Closed-form bounds for a C₂₀H₁₄ non-Kekulé diradical with four hexagons in the Hubbard model

The molecule is C₂₀H₁₄, with the SMILES [CH2]c1cccc2cc3c(cc12)c([CH2])cc1ccccc13. Its 20 carbons, numbered in that order, have one π orbital each, and the 23 bonds are 1–2–…–11, 12–13, 14–15–…–20, 2–11, 6–11, 8–20, 9–12, 12–14 and 15–20. The Hamiltonian is H = −t Σ hᵢⱼ + U Σ nᵢ↑nᵢ↓, where hᵢⱼ = Σσ (c†ᵢσ cⱼσ + h.c.) hops along a bond. Here t = 1 and U = 8, so energies are in units of t.

We bracket E₀, the lowest energy of this finite lattice model with 20 π electrons, from the bond graph and its spectrum. Working figures are rounded, while bounds come from interval arithmetic.

Bounds are rounded outwards (lower ones down, upper ones up), and working figures to the nearest. Gaps and percentages come from the printed bounds.

The graph is bipartite, with the 11 atoms 1, 3, 5, 7, 9, 11, 13, 14, 16, 18 and 20 on one sublattice and nine on the other, so by Lieb's theorem the ground state has spin 1. Its adjacency matrix A has two zero eigenvalues, and the others are ±x, where y = x² solves y⁹ − 23y⁸ + 219y⁷ − 1130y⁶ + 3474y⁵ − 6581y⁴ + 7652y³ − 5237y² + 1902y − 279 = 0. So x = 2.5195, 2.2258, 1.8396, 1.6107, 1.3705, 1.2273, 1.1243, 0.7739 and 0.6868. Dropping the repulsion gives E₀ ≥ −2Σx ≥ −26.757.

At half filling the repulsion equals 4Σ(nᵢ − 1)². Give each atom all of its repulsion and half of each hop. Its d neighbours act as one orbital with hopping √d/2, so that star's lowest energy is 2 − √(4 + d). With two of degree 1, 10 of degree 2 and eight of degree 3, E₀ ≥ −2×0.2361 − 10×0.4495 − 8×0.6458 = −10.1336.

Langer and Mattis's bound splits H − 40 by spin, into two copies of Tσ + 2Σsᵢ(nᵢσ − ½), where Tσ is one spin's hopping and sᵢ = 2nᵢ,−σ − 1 = ±1 is conserved. With s the diagonal matrix of those signs, each is at least −½tr√(A² + 4 − 2(As + sA)). Changing sign on one sublattice reverses only the last term, so by concavity it can be dropped:
E₀ ≥ 40 − tr√(A² + 4) ≈ 40 − 2(3.2168 + 2.9924 + 2.7174 + 2.5679 + 2.4245 + 2.3465 + 2.2944 + 2.1445 + 2.1146) − 2×2 = −9.6380, and the certified bound is E₀ ≥ −9.639.

Counting closed walks avoids the eigenvalues. From tr A² = 46, Jensen's inequality gives E₀ ≥ 40 − 20√(23/10 + 4) ≥ −10.200. The graph has 23 bonds, 34 two-bond paths, 49 three-bond paths, eight three-armed stars and four 6-cycles, so tr A⁴ = 2×23 + 4×34 = 182 and tr A⁶ = 2×23 + 12×34 + 6×49 + 12×8 + 12×4 = 892. The Gauss rule with these moments of y = x² has nodes at the roots of 127y² − 789y + 659, 0.9944 and 5.2182, with weights 13.8179 and 6.1821. It can only overestimate √(y + 4), whose fourth derivative is negative, so E₀ ≥ −9.651, which recovers 98% of the 0.561 that Jensen lost.

For upper bounds, let the two spins fill the negative levels of −A with opposite staggered potentials ±Δ. At Δ = 3.7, with ω = √(x² + Δ²), each eigenvalue ±x contributes −x²/ω to the hopping energy and Δ/ω to the total staggered moment.

x | eigenvalues | ω | x²/ω | Δ/ω
2.5195 | 2 | 4.476 | 1.418 | 0.827
2.2258 | 2 | 4.318 | 1.147 | 0.857
1.8396 | 2 | 4.132 | 0.819 | 0.895
1.6107 | 2 | 4.035 | 0.643 | 0.917
1.3705 | 2 | 3.946 | 0.476 | 0.938
1.2273 | 2 | 3.898 | 0.386 | 0.949
1.1243 | 2 | 3.867 | 0.327 | 0.957
0.7739 | 2 | 3.780 | 0.158 | 0.979
0.6868 | 2 | 3.763 | 0.125 | 0.983
0.0000 | 2 | 3.700 | 0.000 | 1.000

The hopping energy is −10.998, and the moment per atom is m = 0.9302. Each atom's double occupancy is (1 − mᵢ²)/4, and uneven moments only lower the total, so this spin-density wave's repulsion is at most 40(1 − m²) ≈ 5.389, and E₀ ≤ −5.608. A self-consistent unrestricted determinant reaches −5.621, with |n↑ − n↓| = 0.97 (1, 13), 0.94 (3, 4, 5, 7, 10, 14, 16, 17, 18, 19) and 0.91 (2, 6, 8, 9, 11, 12, 15, 20) on the atoms in brackets.

A product of singlets puts the six-electron ground state on the hexagons {2, 3, 4, 5, 6, 11} and {15, 16, 17, 18, 19, 20} (at most −2.0481 each) and the two-electron one on 7–8, 9–10 and 12–14 (4 − √20 = −0.4721 each), and leaves one electron on each of atoms 1 and 13. The other eight bonds average to zero, so E₀ ≤ −5.512.

With the unrestricted determinant, −9.639 ≤ E₀ ≤ −5.621, a gap of 71% of that state's binding energy from separate atoms. Redoing the closed-form constructions at other U gives:

U | E₀ ≥ | ≤ spin-density wave | ≤ product of singlets | gap to the best of these
0.5 | −24.619 | −24.285 | −19.847 | 1.4%
1 | −22.700 | −21.832 | −17.886 | 4.0%
2 | −19.457 | −17.090 | −14.527 | 14%
4 | −14.806 | −10.496 | −9.822 | 41%
16 | −5.440 | −2.856 | −2.859 | 90%